Electron capture from N⁶⁺ (n = 2) into Na¹⁰⁺ (n = 3)

An electron in ℝ³ has H = −½Δ − 11/r_A − 7/r_B in atomic units, with A and B fixed R apart. In ξ = (r_A+r_B)/R and η = (r_B−r_A)/R, the level 4fσ of NaN¹⁷⁺ has axial angular momentum m = 0, no node in ξ and 3 nodes in η, and 5gσ has one more in η (the names are those of the united atom). How close do their energies E come for 5 ≤ R ≤ 8?

Bounds are rounded outwards (lower ones down, upper ones up). Percentages and the tables' bounds on the gap come from the printed numbers.

A's n = 3 parabolic state with n₁ = 0, n₂ = 2 has E ≈ −121/18 − 7/R − 63/(11R²) − 504/(121R³), and B's n = 2 state with n₂ = 1 has E ≈ −49/8 − 11/R − 33/(7R²) − 66/(49R³). To order 1/R these uncertified curves meet at 4/(43/72) = 6.70, and with all their terms at 6.31. Their combinations have 2 + 1 = 3 or 4 nodes in η.

With E = −2p²/R², 2r_Ar_B(H−E) is the sum of X = −∂(ξ²−1)∂ + p²(ξ²−1) − 18Rξ on ξ > 1 and Y = −∂(1−η²)∂ + p²(1−η²) − 4Rη on |η| < 1. Both levels use X's lowest eigenvalue α, with Y's fourth or fifth β. Those never coincide, so 4fσ and 5gσ can't cross. As α + β grows with p and vanishes at a level, the level is above a trial energy exactly when α + β > 0 there. On Laguerre and Legendre series, X and Y are diagonal plus a sum of squares. Dropping the squares beyond a cut gives exact floors under α and β, and zeroing the coefficients beyond it gives ceilings.
At R = 6.2975 and p = 12.595, 4fσ has α ≤ −91.9349 and β ≤ 91.9339, so α + β ≤ −0.001, and 5gσ has α ≥ −91.9350 and β ≥ 91.9355, so α + β ≥ 0.0005. In Y, 158.6(1−η²) − 25.19η crests at η = −0.08 with the value 159.6, 67.7 above 4fσ's β ≈ 91.9, so the electron has to tunnel from B to A.

At 6.2975, cuts at N Laguerre and L Legendre terms give:
N | L | 4fσ | 5gσ | apart by at least | time
2 | 12 | [−8.71, −7.99] | [−8.08, −7.84] | overlap | 6 ms
2 | 14 | [−8.086, −7.999] | [−8.009, −7.984] | overlap | 8 ms
2 | 16 | [−8.0086, −7.9998] | [−8.0060, −7.9991] | overlap | 8 ms
3 | 18 | [−8.000210, −8.000128] | [−7.999985, −7.999911] | 0.000143 | 8 ms
3 | 20 | [−8.000141, −8.000135] | [−7.999929, −7.999921] | 0.000206 | 9 ms
4 | 23 | [−8.000136, −8.000135] | [−7.999923, −7.999922] | 0.000212 | 10 ms

From 5 to 8 the two trade places. The last column has each one's probability (uncertified) of being on B's side of the crest in Y's potential.
R | 4fσ | 5gσ | gap ≤ | on B
5 | [−8.54, −8.53] | [−8.40, −8.39] | 0.15 | >0.99, <0.01
6.29 | [−8.00246, −8.00245] | [−8.00177, −8.00176] | 0.00070 | 0.97, 0.03
6.295 | [−8.00088, −8.00087] | [−8.00057, −8.00056] | 0.00032 | 0.86, 0.14
6.2975 | [−8.0001356, −8.0001355] | [−7.9999224, −7.9999223] | 0.000214 | 0.52, 0.48
6.3 | [−7.99949, −7.99948] | [−7.99919, −7.99918] | 0.00031 | 0.15, 0.85
6.305 | [−7.99829, −7.99828] | [−7.99762, −7.99761] | 0.00068 | 0.02, 0.98
8 | [−7.70, −7.69] | [−7.58, −7.57] | 0.13 | <0.01, >0.99

A table says nothing between its rows, but the product RE falls as R grows, by the virial theorem. So on a stretch [x, y] the gap is at least (y × 5gσ's floor at y − x × 4fσ's ceiling at x)/y. For instance,
on [7.89, 8], (7.89×7.71 − 8×7.58)/8 ≥ 0.0239;
on [7.79, 7.89], (7.79×7.72 − 7.89×7.6)/7.89 ≥ 0.0221;
on [7.69, 7.79], (7.69×7.74 − 7.79×7.62)/7.79 ≥ 0.0206;
on [6.297532, 6.297598], (6.297532×8.000126 − 6.297598×7.999896)/6.297598 ≥ 0.000146;
on [6.297466, 6.297532], (6.297466×8.000145 − 6.297532×7.999914)/6.297532 ≥ 0.000147;
on [6.297399, 6.297466], (6.297399×8.000163 − 6.297466×7.999932)/6.297466 ≥ 0.000145;
on [5.053, 5.136], (5.053×8.5 − 5.136×8.35)/5.136 ≥ 0.0126;
on [5, 5.053], (5×8.53 − 5.053×8.38)/5.053 ≥ 0.0605.
258 stretches prove a gap of at least 0.000130, 435 stretches (5.0 s) prove 0.000200, and 730 stretches (8.6 s) prove 0.000210. So the least gap is in [0.000210, 0.000214], which fixes it to 1.9%; its top end is 0.0035% of N⁶⁺'s n = 2 binding energy.

The slopes of the two series differ by 4/R² − 2.03/R³ − 8.46/R⁴ = 0.0873 at R = 6.30. With that, Landau–Zener theory (no bound) gives even odds of capture in one passage at the radial speed π(0.000214)²/(2 ln 2 × 0.0873) = 1.2×10⁻⁶.